Ground-state bootstrap of coupled anharmonic modes

On the whole of ℝ², with ħ = 1, H = ½(p_x² + p_y²) + V and
  V = 0.1x⁴ + 0.5y⁴ + x²y² + 0.25xy − 0.5y.
Bound the ground energy E₀ on both sides.

Bounds, including derived ones, are rounded outwards (lower ones down, upper ones up). Widths, growth factors and percentages come from the printed numbers, and keep two significant digits.

The partial derivatives of V are
  V_x = 0.4x³ + 2xy² + 0.25y
  V_y = 2x²y + 2y³ + 0.25x − 0.5
Stationarity, ⟨[H, O]⟩ = 0, gives
  O = xp_x: ⟨p_x²⟩ = 0.4⟨x⁴⟩ + 2⟨x²y²⟩ + 0.25⟨xy⟩
  O = yp_y: ⟨p_y²⟩ = 2⟨x²y²⟩ + 2⟨y⁴⟩ + 0.25⟨xy⟩ − 0.5⟨y⟩
  O = p_x: 0.4⟨x³⟩ + 2⟨xy²⟩ + 0.25⟨y⟩ = 0
  O = p_y: 2⟨x²y⟩ + 2⟨y³⟩ + 0.25⟨x⟩ − 0.5 = 0
So E₀ = ⟨ε⟩, with ε = 0.3x⁴ + 3x²y² + 1.5y⁴ + 0.5xy − 0.75y.

Every state has ⟨O†O⟩ ≥ 0, and the ground state also has ⟨O†[H, O]⟩ ≥ 0, as O cannot lower its energy. For O = ∂_x + W, with a polynomial W, these are ⟨P⟩ ≥ 0 and ⟨N⟩ ≥ 0, where
  P = xV_x + W² − W_x, N = ½V_xx − 2WV_x + 0.5|∇W|², and likewise in the other variables.

From below:
  O = ∂_x + 0.8x + 0.1y + 0.2xy: P₁ = 0.4x⁴ + 2.04x²y² + 0.32x²y + 0.04xy² + 0.64x² + 0.41xy + 0.01y² − 0.2y − 0.8
  O = ∂_y − 0.3 + 0.1x + 1.2y + 0.1x² + 0.2y²: P₂ = 0.01x⁴ + 2.04x²y² + 2.04y⁴ + 0.02x³ + 0.24x²y + 0.04xy² + 0.48y³ − 0.05x² + 0.49xy + 1.32y² − 0.06x − 1.62y − 1.11
  ε − 0.5P₁ − 0.5P₂ = 0.095x⁴ + 0.96x²y² + 0.48y⁴ − 0.01x³ − 0.28x²y − 0.04xy² − 0.24y³ − 0.295x² + 0.05xy − 0.665y² + 0.03x + 0.16y + 0.955
This equals 0.67 + vᵀGv, where the positive pivots of G's Gaussian elimination show that it is a sum of squares:
  v = (y², xy, x², y, x, 1), G = [0.48, 0, 0.2, −0.12, −0.024, −0.36; 0, 0.56, 0, 0.004, −0.093, 0.02; 0.2, 0, 0.095, −0.047, −0.005, −0.16; −0.12, 0.004, −0.047, 0.055, 0.005, 0.08; −0.024, −0.093, −0.005, 0.005, 0.025, 0.015; −0.36, 0.02, −0.16, 0.08, 0.015, 0.285], pivots ≈ 0.48, 0.56, 0.012, 0.024, 0.0061, 5.9×10⁻⁴
Hence E₀ ≥ 0.67.

From above:
  O = ∂_x + 1.5x: N₃ = −1.2x⁴ − 6x²y² + 0.6x² − 0.75xy + y² + 1.125
  O = ∂_y + 2.3y: N₄ = −9.2x²y² − 9.2y⁴ + x² − 1.15xy + 3y² + 2.3y + 2.645
  −ε − 0.34N₃ − 0.23N₄ + 0.03V_x − 0.13V_y = 0.108x⁴ + 1.156x²y² + 0.616y⁴ + 0.012x³ − 0.26x²y + 0.06xy² − 0.26y³ − 0.434x² + 0.0195xy − 1.03y² − 0.0325x + 0.2285y − 0.92585
This equals −1.4 + vᵀGv:
  v = (y², xy, x², y, x, 1), G = [0.616, 0, 0.255, −0.13, 0.0166, −0.533; 0, 0.646, 0, 0.0134, −0.0751, 0.015; 0.255, 0, 0.108, −0.0549, 0.006, −0.223; −0.13, 0.0134, −0.0549, 0.036, −0.00525, 0.11425; 0.0166, −0.0751, 0.006, −0.00525, 0.012, −0.01625; −0.533, 0.015, −0.223, 0.11425, −0.01625, 0.47415], pivots ≈ 0.62, 0.65, 0.0024, 0.0078, 0.0025, 0.0099
Hence E₀ ≤ 1.4.

Give weight 1 to x and y and weight 2 to each momentum. Both conditions, for all O up to a total weight, and stationarity, for products of two such O, form a semidefinite program in the moments. Its least and greatest ⟨H⟩ bound E₀, and its duals are checked exactly. The width between the bounds is relative to the zero-point energy, E₀ − min V ≈ 1.21.

constraints | free moments | lower | upper | width | seconds
⟨V⟩ with position moments only | 14 | −0.2518 | none | — | 0.01
weight 2, without ⟨O†[H, O]⟩ ≥ 0 | 11 | 0.70 | none | — | 0.02
weight 2 (8 operators) | 17 | 0.70 | 1.38 | 0.56 | 0.03
weight 3 (16 operators) | 35 | 0.9512 | 0.983 | 0.026 | 0.09
weight 4 (30 operators) | 52 | 0.954543 | 0.95502 | 3.9×10⁻⁴ | 0.4
weight 5 (50 operators) | 85 | 0.95455927 | 0.95455999 | 6.0×10⁻⁷ | 2
weight 6 (80 operators) | 115 | 0.95455932 | 0.95455933 | 8.3×10⁻⁹ | 9

Trial states give E₀ ≤ 0.969 (Hartree product) and E₀ ≤ 0.95455933 (44 oscillator states a variable). The bootstrap's upper bound passes the first at weight 4.

With constraints left out at weight 4, each bound's distance from the opposite end of the best interval, [0.95455932, 0.95455933], grows by the factor in brackets:

restriction | lower | upper
momenta appear in no product | 0.9463 (×510) | 1.34 (×840)
no product of two momenta | 0.95442 (×8.5) | 0.95530 (×1.6)
no O above weight 2 mixes variables | 0.943 (×710) | 1.001 (×100)
⟨O†O⟩ only to weight 3 | 0.9525 (×130) | 0.9637 (×20)
no O of weight 4 acts on x | 0.9535 (×65) | 0.976 (×47)

The same constraints bound other means. The further columns are uncertified.

mean of | certified at weight 4 | a loose optimum at weight 2, without ⟨O†[H, O]⟩ ≥ 0 | Hartree product state
x | [−0.03525, −0.03431] | −0.0044 | −0.041
y | [0.19776, 0.19845] | 0.13 | 0.19
x² | [0.4751, 0.4764] | 0.63 | 0.46
y² | [0.34637, 0.34708] | 0.43 | 0.34
xy | [−0.02707, −0.02629] | −0.050 | −0.0078
x⁴ | [0.6463, 0.6491] | 0.97 | 0.60
p_x² | [0.53861, 0.53915] | 0.40 | 0.55

The variance of x is at least 0.473, so the dipole sum rule makes its polarizability at least 4 × 0.473² ≥ 0.894. A Gaussian with variances 0.46 and 0.29, centred at (−0.04, 0.19), gives E₀ ≤ 0.9786, above the best upper bound by 2.0% of the zero-point energy. The harmonic approximation min V + ½Σω, with min V ≈ −0.2517 and ω ≈ 0.897, 1.579, gives 0.9863, which is provably too high.